Bazley's bounds for two electrons on a sphere around a magnetic monopole

Two electrons on a sphere that is pierced evenly by six flux quanta have H = ½(π₁² + π₂²) + V, with V = 20/r along the chord r, for unit radius. For a radius of 20 bohr the energy is E/400 hartree. The π are kinetic momenta, every Landau level is kept, and there is no Zeeman term. E is the second level with total angular momentum 0, whose states are spatially symmetric.

Bounds are rounded outwards (lower ones down, upper ones up). Gaps come from the printed numbers.

Write the state as f(r) times the free state in the lowest Landau level. On f, H = 3 + K + V, and means ⟨…⟩ have the weight r¹³ on [0, 2]. Here Krᵏ = ¼k(k + 14) rᵏ − k(k + 12) rᵏ⁻², so Kr² = −28 + 8r² and Kr⁴ = −64r² + 18r⁴. ⟨Krᵏ⟩ = 0 and ⟨r⟩ = 28/15 give ⟨r⁻¹⟩ = 7/13, ⟨r²⟩ = 7/2, ⟨r³⟩ = 112/17, ⟨r⁴⟩ = 112/9, ⟨r⁵⟩ = 448/19, ⟨r⁶⟩ = 224/5, ⟨r⁷⟩ = 256/3, ⟨r⁸⟩ = 1792/11 and ⟨r⁹⟩ = 7168/23.

K has eigenfunctions f₀ = 1, f₁ = 1 − (2/7)r² and f₂ = 1 − (9/14)r² + (45/448)r⁴, at 0, 8 and 18, and ⟨f₁²⟩ = ⟨1 − (4/7)r² + (4/49)r⁴⟩ = 1 − 2 + 64/63 = 1/63 and ⟨f₂²⟩ = ⟨1 − (9/7)r² + (963/1568)r⁴ − (405/3136)r⁶ + (2025/200704)r⁸⟩ = 1 − 9/2 + 107/14 − 81/14 + 2025/1232 = 1/1232. If P projects on the first n, Schwarz's inequality gives Bazley's V ≥ P(PV⁻¹P)⁻¹P. K plus this smaller operator is an n × n matrix with all other levels untouched, so its levels are lower bounds. V⁻¹ = r/20 needs
⟨f₀|r|f₀⟩ = ⟨r⟩ = 28/15
⟨f₀|r|f₁⟩ = ⟨r − (2/7)r³⟩ = 28/15 − 32/17 = −4/255
⟨f₁|r|f₁⟩ = ⟨r − (4/7)r³ + (4/49)r⁵⟩ = 28/15 − 64/17 + 256/133 = 908/33915
⟨f₀|r|f₂⟩ = ⟨r − (9/14)r³ + (45/448)r⁵⟩ = 28/15 − 72/17 + 45/19 = −1/4845
⟨f₁|r|f₂⟩ = ⟨r − (13/14)r³ + (891/3136)r⁵ − (45/1568)r⁷⟩ = 28/15 − 104/17 + 891/133 − 120/49 = −169/237405
⟨f₂|r|f₂⟩ = ⟨r − (9/7)r³ + (963/1568)r⁵ − (405/3136)r⁷ + (2025/200704)r⁹⟩ = 28/15 − 144/17 + 1926/133 − 540/49 + 2025/644 = 28027/21841260.
Normalized, V⁻¹ ≈ [[0.09333, −0.006225, −0.0003622], [−0.006225, 0.08433, −0.009916], [−0.0003622, −0.009916, 0.07905]], which is inverted before rounding.
For n = 2, inverting and adding K gives [[10.7673, 0.7948], [0.7948, 19.9162]], with second eigenvalue 15.34175 + √(4.57445² + 0.7948²) ≈ 19.985. Merging all its eigenvalues, 10.699 and 19.985, with the untouched 18, 30, … leaves E − 3 ≥ 18.000.
For n = 3, inverting and adding K gives [[10.7691, 0.8127, 0.1513], [0.8127, 20.0964, 1.5212], [0.1513, 1.5212, 30.8424]], with second eigenvalue 19.952 < 30, so E − 3 ≥ 19.952.

From above, ⟨1/r − (2/7)r⟩ = 7/13 − 8/15 = 1/195 and ⟨1/r − (4/7)r + (4/49)r³⟩ = 7/13 − 16/15 + 64/119 = 223/23205 give the Ritz matrix [[10.769, 0.814], [0.814, 20.109]], with second eigenvalue 15.439 + √(4.67² + 0.814²) ≈ 20.179. Here are the bounds on E − 3, with gaps relative to V's shift of this level, about 12.0.
n | lower | upper | gap
2 | 18.000 | 20.180 | 18%
3 | 19.95215 | 19.95274 | 0.0049%
4 | 19.952355 | 19.952421 | 0.00055%
8 | 19.95239407 | 19.95239420 | 1.1×10⁻⁶%
16 | 19.95239417636 | 19.95239417646 | 8.3×10⁻¹⁰%
Even functions miss the cusp f′(0)/f(0) = 20/13. Inner projections and Rayleigh–Ritz on 6 powers of r, odd ones included (20 ms), give 19.95239417644 ≤ E − 3 ≤ 19.95239417645. Altogether 22.95239417644 ≤ E ≤ 22.95239417645.